Diffusion coefficient of an exclusion process with longer or concerted jumps

Each site of an infinite chain is empty (0) or holds a particle (1). Strings of adjacent sites change at these rates:
0100 ⇌ 0010: 4 both ways
0101 ⇌ 0011: 1 both ways
1100 ⇌ 1010: 1 both ways
1101 ⇌ 1011: 1 both ways
100 ⇌ 001: 1/2 both ways
In equilibrium the sites are independent, and 0, 1 have probabilities 3/4, 1/4. Particles are conserved, so there is no gap: if nothing else is conserved, hydrodynamics predicts that a wave of small wave number k relaxes at the rate Dk². Bound the Green–Kubo coefficient D.

Bounds are rounded outwards (lower ones down, upper ones up). Percentages come from the printed bounds, and the one after “at least” is rounded down.

The density is 1/4, and the particle number's variance per site is χ = 3/16. By the Varadhan–Spohn formula, Dχ is the infimum of ΣPc(d + δG)². The sum is over the forward moves, of probability P, rate c and particle displacement d, and δG is the change in any weighted count G of local patterns. G = 0 gives Dχ ≤ (27/256)(4) + (9/256) + (9/256) + (3/256) + (9/64)(1/2)(4) = 201/256, so D ≤ 67/16.

Upper bounds. Let N count a pattern, with * for any site. Scaling one count optimally removes b²/A, where b = ΣPc·d·δG and A = ΣPc·δG². For G = N(1*11) − N(11*1), the flux Pc, in units of 1/524288, splits by (d, δG) as (1, −1): 15120, (1, 0): 216024, (1, 1): 30240, (1, 2): 2808, (2, −2): 81, (2, −1): 3132, (2, 0): 30438, (2, 1): 3132, (2, 2): 81. The distinct gains from a pattern of up to 4 sites that contains no 0, alone or less its mirror image:
G | b | A | D ≤
N(1*11) | 81/4096 | 963/16384 | 4.153
N(1*11) − N(11*1) | 81/2048 | 0.1211 | 4.119

Lower bounds. Take other reversible rates a, of either sign, on the same moves, such that forward minus backward rates in a window equal h(window less its last site) − h(window less its first). Then ΣPa·δG = 0 for every G, and Cauchy–Schwarz gives Dχ ≥ (ΣPad)²/Σ(Pa²/c).
With each rule padded to 4 sites (an odd extra site goes on the right), take a = 7 for 0100→0010, 3 for 0101→0011, 3 for 1100→1010, −1 for 1101→1011, 2 for 1000→0010, 2 for 1001→0011. Then h = 9[*1*] − 4[*11] + 2[1**] + 4[1*1] − 6[11*], where brackets test a pattern. So Dχ ≥ (3/2)²/(3135/1024), and D ≥ 3.919.
With each rule padded to 6 sites (an odd extra site goes on the right), take a = 25 for 001000→000100, 22 for 001001→000101, 22 for 101000→100100, 19 for 101001→100101, 8 for 001010→000110, 12 for 001011→000111, 6 for 101010→100110, 10 for 101011→100111, 8 for 011000→010100, 6 for 011001→010101, 12 for 111000→110100, 10 for 111001→110101, −1 for 011010→010110, 3 for 011011→010111, 3 for 111010→110110, 7 for 111011→110111, 6 for 010000→000100, 6 for 010001→000101, 7 for 010010→000110, 7 for 010011→000111, 7 for 110000→100100, 7 for 110001→100101, 7 for 110010→100110, 7 for 110011→100111. Then h = 31[**1**] − 3[**1*1] − 16[**11*] + 7[**111] + 6[*1***] + 3[*1**1] + 14[*1*1*] − 7[*1*11] − 22[*11**] + 6[*111*] + 2[1**1*] − 3[1*1**] + [1*1*1] + [1*11*] − [1*111] + [11***] − [11**1] − 7[11*1*] + [11*11] + 6[111**]. So Dχ ≥ (627/128)²/(260511/8192), and D ≥ 4.024.

Optimizing over all patterns, or all such rates, within a window:
sites | independent choices of a | D ≥ | D ≤ | seconds
2 | – | – | 4.188 | <0.01
3 | – | – | 4.188 | <0.01
4 | 3 | 3.921 | 4.119 | 0.01
5 | – | – | 4.110 | 0.02
6 | 8 | 4.025 | 4.1055 | 0.07
7 | – | – | 4.1045 | 0.3
8 | 27 | 4.088 | 4.1041 | 1
10 | 102 | 4.0991 | – | 1

So 4.0991 ≤ D ≤ 4.1041, a width of 0.12% of the upper bound. The uncorrelated estimate G = 0 is too high by at least 2.0%. With the same rates at other densities (a on 8 sites, G on 7):
density | bound from G = 0 | D ≥ | D ≤
1/28 | 5.719 | 5.714 | 5.716
1/10 | 5.230 | 5.205 | 5.211
1/2 | 2.750 | 2.596 | 2.616
3/4 | 1.688 | 1.616 | 1.622